15 free fermions in a dodecomino

· A B C D
E F G · ·
H I J · ·
K L · · ·

A to L are unit squares. Spinless fermions fill the lowest 15 levels λₙ of the continuum −∇² in their union, which has hard walls. Bound each level and the total energy. Which level is sin πx sin πy?

Bounds are rounded outwards (lower ones down, upper ones up). Gaps and percentages come from the printed bounds.

With area 12, the Li–Yau bound on the sum is 2π×15²/12 ≥ 117.8. Cutting the region into rectangles, and freeing each side that isn't entirely wall, lowers every level. A rectangle's levels are π² times the sum of (half-waves/length)² along x and y:

piece | size | hard on | levels/π²
AB | 2×1 | left, top | (1/4)² + (1/2)² = 5/16; (3/4)² + (1/2)² = 13/16; too high: (5/4)² + (1/2)² = 29/16
CD | 2×1 | right, bottom, top | (1/4)² + 1 = 17/16; (3/4)² + 1 = 25/16; too high: (5/4)² + 1 = 41/16
EFGHIJ | 3×2 | left, right | (1/3)² + 0 = 1/9; (1/3)² + (1/2)² = 13/36; (2/3)² + 0 = 4/9; (2/3)² + (1/2)² = 25/36; 1 + 0 = 1; (1/3)² + 1 = 10/9; 1 + (1/2)² = 5/4; (2/3)² + 1 = 13/9; (4/3)² + 0 = 16/9; too high: 1 + 1 = 2
KL | 2×1 | left, right, bottom | (1/2)² + (1/2)² = 1/2; 1 + (1/2)² = 5/4; too high: (1/2)² + (3/2)² = 5/2

Hard partitions raise every level:

piece | size | levels/π²
ABCD | 4×1 | (1/4)² + 1 = 17/16; (1/2)² + 1 = 5/4; (3/4)² + 1 = 25/16; 1 + 1 = 2; (5/4)² + 1 = 41/16; too high: (3/2)² + 1 = 13/4
EFHIKL | 2×3 | (1/2)² + (1/3)² = 13/36; (1/2)² + (2/3)² = 25/36; 1 + (1/3)² = 10/9; (1/2)² + 1 = 5/4; 1 + (2/3)² = 13/9; 1 + 1 = 2; (1/2)² + (4/3)² = 73/36; (3/2)² + (1/3)² = 85/36; too high: (3/2)² + (2/3)² = 97/36
GJ | 1×2 | 1 + (1/2)² = 5/4; 1 + 1 = 2; too high: 1 + (3/2)² = 13/4

Crouzeix–Raviart levels μₙ on triangles of diameter at most h give 1/λₙ ≤ 1/μₙ + (0.1893h)² (Liu). This proves λ₁₇ ≥ 23.4, which lets the Lehmann–Goerisch method turn 16 piecewise polynomial Ritz functions into lower bounds. Level by level, there are four lower bounds and two upper ones:

n | ≥ cut | ≥ enclosing 5×4 box | ≥ Liu | ≥ Lehmann | ≤ Ritz | ≤ partitioned
1 | 1.09 | 1.01 | 2.28 | 2.3065 | 2.3066 | 3.57
2 | 3.08 | 2.19 | 4.26 | 4.2947 | 4.2948 | 6.86
3 | 3.56 | 2.86 | 6.67 | 6.7298 | 6.7299 | 10.49
4 | 4.38 | 4.04 | 6.84 | 6.9237 | 6.9238 | 10.97
5 | 4.93 | 4.16 | 9.74 | 9.8690 | 9.8691 | 12.34
6 | 6.85 | 5.94 | 10.56 | 10.6726 | 10.6727 | 12.34
7 | 8.01 | 6.02 | 11.55 | 11.6717 | 11.6718 | 12.34
8 | 9.86 | 6.93 | 12.82 | 12.9855 | 12.9857 | 14.26
9 | 10.48 | 7.13 | 12.98 | 13.1631 | 13.1633 | 15.43
10 | 10.96 | 8.78 | 14.25 | 14.4516 | 14.4518 | 19.74
11 | 12.33 | 9.10 | 16.75 | 17.0403 | 17.0405 | 19.74
12 | 12.33 | 10.26 | 18.25 | 18.5882 | 18.5890 | 19.74
13 | 14.25 | 10.48 | 18.92 | 19.2370 | 19.2386 | 20.02
14 | 15.42 | 11.44 | 19.35 | 19.7391 | 19.7393 | 23.31
15 | 17.54 | 11.86 | 20.82 | 21.2051 | 21.2080 | 25.30

Below, bracketing sums the cut and partitioned columns, and the finer Liu row and the last row sum theirs. The other rows are separate runs. Rows with a polynomial degree use Lehmann–Goerisch and Ritz, on meshes that are plain or graded towards the re-entrant corners. Liu's totals are compared with the last upper bound.

method | size | total ≥ | total ≤ | gap/upper | time
bracketing | 4 and 3 pieces | 135 | 227 | 41% | –
Liu, h = 0.50 | 270 edges | 153.9 | – | 19% | 60 ms
Liu, h = 0.13 | 4536 edges | 186.0 | – | 1.5% | 0.7 s
degree 2 | 79 functions | no bound, as Ritz value 16 is 26.83 | 204.9 | – | 8 ms
degree 3 | 190 functions | 177 | 190 | 6.8% | 30 ms
degree 3, graded | 496 functions | 185.0 | 189.5 | 2.4% | 60 ms
degree 5, graded | 2296 functions | 188.8779 | 188.8849 | 0.0037% | 0.2 s

The function sin πx sin πy vanishes on every grid line, so 2π² = 19.739… is an exact level. Only the enclosure of λ₁₄ contains it, so it is that level, and simple. It has 12 nodal domains, where Courant's theorem allows 14.